Intermediate Hamiltonians for a potential that changes its power

In the continuum in three dimensions, H = −∇² + V(r) (ħ = 1, mass ½), with V(r) = 0.5√(1 + r⁴). Bound the lowest level E with ℓ = 0 and with ℓ = 1, by splitting off a solvable harmonic Hamiltonian H₀ and projecting the rest on N functions. Errors, in brackets, are relative to the kinetic energy.

Bounds are rounded outwards (lower ones down, upper ones up). Errors come from the printed numbers.

Write H = H₀ + W with W > 0. By Cauchy–Schwarz, W ≥ Σ|i⟩(B⁻¹)ᵢⱼ⟨j| for any N functions, where Bᵢⱼ = ⟨i|1/W|j⟩. Bazley takes H₀'s lowest eigenstates, so the levels are bounded below by those of an N×N matrix, but capped at the first level of H₀ that is left out. Ritz's upper bound uses ⟨i|W|j⟩ in place of B⁻¹. Integrals and eigenvalues are enclosed in interval arithmetic, and errors are measured from the middle of a validated node count's interval. The tables give that matrix's lowest eigenvalue, the cap, and the resulting bounds.

For ℓ = 0, 2.28628481 < E < 2.28628483, with a kinetic energy near 1.01, and the next level is between 5.071062 and 5.071063, with a kinetic energy near 2.44. The base potential 0.09 + 0.49r² leaves W = −0.09 − 0.49r² + 0.5√(1 + r⁴). H₀'s levels begin 2.19, 4.99 and 7.79, and its first two reduced radial functions are r e^(−7r²/20) and (1 − 7r²/15)r e^(−7r²/20). In the first, ⟨1/W⟩ ≈ 29.53856, whose inverse 0.0338541 replaces ⟨W⟩ ≈ 0.0984787. For N = 2, with normalized functions, B ≈ [[29.53856, −24.91681], [−24.91681, 48.45593]] and B⁻¹ ≈ [[0.0597874, 0.0307436], [0.0307436, 0.0364462]].
N | matrix's lowest | cap | lower | Ritz | lower, next level
1 | 2.2239 | 4.99 | 2.223 (6.3%) | 2.2885 (0.22%) | 4.990 (3.3%)
2 | 2.2494 | 7.79 | 2.249 (3.7%) | 2.28689 (0.060%) | 5.026 (1.8%)
3 | 2.2711 | 10.59 | 2.271 (1.5%) | 2.28646 (0.017%) | 5.031 (1.6%)
4 | 2.27958 | 13.39 | 2.2795 (0.67%) | 2.286342 (0.0057%) | 5.052 (0.78%)
6 | 2.28478 | 18.99 | 2.2847 (0.16%) | 2.2862934 (0.00085%) | 5.0662 (0.20%)

Lowering the base to 0.49r² − 4.1 makes W more nearly constant, but lowers the caps. In its lowest state, ⟨1/W⟩ ≈ 0.2332918, whose inverse 4.286477 replaces ⟨W⟩ ≈ 4.28848. For N = 2, with normalized functions, B ≈ [[0.233291837, −0.00358140803], [−0.00358140803, 0.234284608]] and B⁻¹ ≈ [[4.2874828, 0.065540905], [0.065540905, 4.2693147]].
N | matrix's lowest | cap | lower | Ritz | lower, next level
1 | 2.286477 | 0.8 | 0.80 (147%) | 2.2885 (0.22%) | 0.80 (175%)
2 | 2.285939 | 3.6 | 2.28593 (0.035%) | 2.28689 (0.060%) | 3.60 (60%)
3 | 2.286068 | 6.4 | 2.28606 (0.022%) | 2.28646 (0.017%) | 5.07063 (0.018%)
4 | 2.286172 | 9.2 | 2.28617 (0.011%) | 2.286342 (0.0057%) | 5.07076 (0.012%)
6 | 2.2862565 | 14.8 | 2.286256 (0.0029%) | 2.2862934 (0.00085%) | 5.070967 (0.0039%)
The cap sets the lower bound on E at N = 1.
The lowered base gives the better lower bound on E at N = 2, 3, 4 and 6.

For ℓ = 1, 3.63347989 < E < 3.63347990, with a kinetic energy near 1.73, and the next level is between 6.450305 and 6.450306, with a kinetic energy near 3.15. With the base 0.09 + 0.49r², H₀'s levels begin 3.59, 6.39 and 9.19, and its first two reduced radial functions are r²e^(−7r²/20) and (1 − 7r²/25)r²e^(−7r²/20). In the first, ⟨1/W⟩ ≈ 49.8831, whose inverse 0.0200469 replaces ⟨W⟩ ≈ 0.0440156. For N = 2, with normalized functions, B ≈ [[49.8831, −18.3979], [−18.3979, 35.5989]] and B⁻¹ ≈ [[0.0247679, 0.0128003], [0.0128003, 0.0347061]].
N | matrix's lowest | cap | lower | Ritz | lower, next level
1 | 3.6100 | 6.39 | 3.610 (1.4%) | 3.63402 (0.031%) | 6.390 (1.9%)
2 | 3.6147 | 9.19 | 3.614 (1.1%) | 3.63373 (0.014%) | 6.424 (0.84%)
3 | 3.62561 | 11.99 | 3.6256 (0.46%) | 3.633558 (0.0045%) | 6.424 (0.84%)
4 | 3.62983 | 14.79 | 3.6298 (0.21%) | 3.633509 (0.0017%) | 6.437 (0.42%)
6 | 3.6325498 | 20.39 | 3.63254 (0.054%) | 3.6334851 (0.00030%) | 6.4468 (0.11%)

Lowering the base to 0.49r² − 4.1 makes W more nearly constant, but lowers the caps. In its lowest state, ⟨1/W⟩ ≈ 0.236216044, whose inverse 4.2334127 replaces ⟨W⟩ ≈ 4.23402. For N = 2, with normalized functions, B ≈ [[0.23621604, −0.0015525994], [−0.0015525994, 0.23531540]] and B⁻¹ ≈ [[4.233596, 0.02793306], [0.02793306, 4.249800]].
N | matrix's lowest | cap | lower | Ritz | lower, next level
1 | 3.6334127 | 2.2 | 2.20 (83%) | 3.63402 (0.031%) | 2.20 (135%)
2 | 3.633319 | 5 | 3.63331 (0.0098%) | 3.63373 (0.014%) | 5.00 (46%)
3 | 3.633373 | 7.8 | 3.63337 (0.0064%) | 3.633558 (0.0045%) | 6.45004 (0.0084%)
4 | 3.6334202 | 10.6 | 3.633420 (0.0035%) | 3.633509 (0.0017%) | 6.45011 (0.0062%)
6 | 3.63346197 | 16.2 | 3.633461 (0.0011%) | 3.6334851 (0.00030%) | 6.450239 (0.0021%)
The cap sets the lower bound on E at N = 1.
The lowered base gives the better lower bound on E at N = 2, 3, 4 and 6.